Enclosing the natural occupation numbers of triplet CP⁺

CP⁺ has a bond of 1.62 Å, with z pointing from C to P. Ĥ is the Coulomb Hamiltonian of 8 electrons (12 more are frozen) in 8 orbitals: 5σ² 6σ² 2π³ 7σ¹ of Hartree–Fock (ROHF) in cc-pVTZ, and the 3 virtual combinations closest to the STO-3G space. Its rounded integrals define a finite-basis problem, not the continuum one. Energies are in mEh, with totals counted from E(ROHF) = −378.132 Eh. The spin-averaged Fock levels are 5σ −1253 (53% on C), 6σ −859 (83% on P), 2π −682/−511, 7σ −539 (91% on C), 3π −135/−131 and 8σ 273 (61% on P). Percentages are uncertified weights of orbitals on atoms and, below, of vectors in excitations i → a of the ROHF determinant (only the largest are listed).

ψ is the lowest of 592 ³B₂ states (in C₂v), and n₁ ≥ … ≥ n₈ are the eigenvalues of its spin-summed one-electron density matrix. Given sharp floors L under its energy and β under the next level, bound them from the energies E and occupations of trial states φ: Ritz vectors in the Hartree–Fock determinant's Krylov spaces. Bounds are rounded outwards. Widths are taken from the printed bounds; other table entries, intermediate steps and diagnostics use unrounded values.

As an exception, sums of occupations come from their rounded bounds. The margin (±) from Weyl's inequality is rounded up.

The second ³B₂ level (45% 2π → 3π), rounded down, is β = 67. A verified Cholesky factorization of Ĥ − β plus a rank-one term proves that only ψ lies below it (this step needs the whole matrix, and is not timed below). A converged Temple bound gives L ≈ −99.816. By Eckart, the angle between φ and ψ has sin²θ ≤ (E − L)/(β − L). Half of any orbital's occupation is a probability, sin²α, and no measurement separates two states by more than their angle, so α moves by at most θ. By min–max this holds for each n_k.

Krylov 4 lies 4.2856 above L, so θ ≤ arcsin √(4.2856/166.816) ≈ 0.1610. Its n₆ = 0.0924 has α = 0.2166, so ψ's lies between 2 sin²(0.2166 − θ) and 2 sin²(0.2166 + θ), in [0.006, 0.272]. Its n₃ = 1.9143 has α = 1.3623, so ψ's lies between 2 sin²(1.3623 − θ) and 2 sin²(1.3623 + θ), in [1.739, 1.996]. Weyl's inequality with the trace distance gives only n₆ = 0.0924 ± 0.321, which does not even prove it positive. The last column divides by the uncertified true n₆ = 0.110.
φ | dimension | ms to find φ | E − L | θ ≤ | true θ (uncertified) | n₃ of φ | of ψ | n₆ of φ | of ψ | width/n₆
ROHF | 1 | <0.1 | 99.8 | 0.885 | 0.36 | 2 | [0.803, 2] | 0 | [0, 1.197] | 11
Krylov 2 | 2 | 0.5 | 22.9 | 0.380 | 0.22 | 1.9634 | [1.514, 2] | 0.0404 | [0, 0.498] | 4.5
Krylov 4 | 4 | 0.8 | 4.29 | 0.161 | 0.12 | 1.9143 | [1.739, 1.996] | 0.0924 | [0.006, 0.272] | 2.4
Krylov 6 | 6 | 1 | 0.997 | 0.0775 | 0.054 | 1.8953 | [1.815, 1.954] | 0.1107 | [0.050, 0.192] | 1.3
Krylov 8 | 8 | 1 | 0.159 | 0.0309 | 0.021 | 1.8927 | [1.863, 1.919] | 0.1132 | [0.086, 0.144] | 0.53
Krylov 12 | 12 | 2 | 0.00801 | 0.00693 | 0.0057 | 1.8961 | [1.889, 1.903] | 0.1101 | [0.103, 0.117] | 0.13
Krylov 16 | 16 | 3 | 0.000459 | 0.00166 | 0.0011 | 1.8965 | [1.8950, 1.8980] | 0.1097 | [0.1082, 0.1113] | 0.028

With Krylov 16's θ ≤ 0.00166:
occupation | φ's natural orbital | in φ | α | in ψ
n₁ | 94% 5σ | 1.9831 | 1.4789 | [1.9825, 1.9838]
n₂ | 94% 6σ | 1.9510 | 1.4137 | [1.9499, 1.9521]
n₃ | 100% 2π | 1.8965 | 1.3413 | [1.8950, 1.8980]
n₄ | 99% 7σ | 1.0090 | 0.7899 | [1.0057, 1.0124]
n₅ | 99% 2π | 0.9764 | 0.7736 | [0.9730, 0.9798]
n₆ | 100% 3π | 0.1097 | 0.2364 | [0.1082, 0.1113]
n₇ | 99% 3π | 0.0506 | 0.1597 | [0.0495, 0.0517]
n₈ | 100% 8σ | 0.0236 | 0.1088 | [0.0228, 0.0243]

The weak occupations, from n₆ on, add up to [0.1805, 0.1873], while 8 less the others gives [0.173, 0.194]. Between 0.02 and 1.98, a common rule for choosing active orbitals, lie n₂ to n₈, and provably no others. Lowering L by 0.1 would widen n₆ to [0.088, 0.134], by 1 to [0.050, 0.191] and by 10 to [0, 0.421].

Varying C–P, with new orbitals, Krylov 16 gives:
C–P | E − L | β − L | θ ≤ | n₃ of φ | of ψ | n₆ of φ | of ψ
1.40 Å | 8.77×10⁻⁵ | 199 | 0.000664 | 1.9336 (2π) | [1.93310, 1.93406] | 0.0724 (3π) | [0.07192, 0.07292]
1.62 Å | 0.000459 | 167 | 0.00166 | 1.8965 (2π) | [1.8950, 1.8980] | 0.1097 (3π) | [0.1082, 0.1113]
1.90 Å | 0.0111 | 107 | 0.0102 | 1.8367 (2π) | [1.825, 1.848] | 0.1704 (3π) | [0.159, 0.182]
2.20 Å | 0.211 | 56 | 0.0613 | 1.7476 (2π) | [1.660, 1.824] | 0.2606 (3π) | [0.183, 0.349]
2.60 Å | 4.73 | 21 | 0.492 | 1.6133 (2π) | [0.682, 2] | 0.3942 (3π) | [0, 1.327]

So n₆ rises at each step up to 2.20 Å.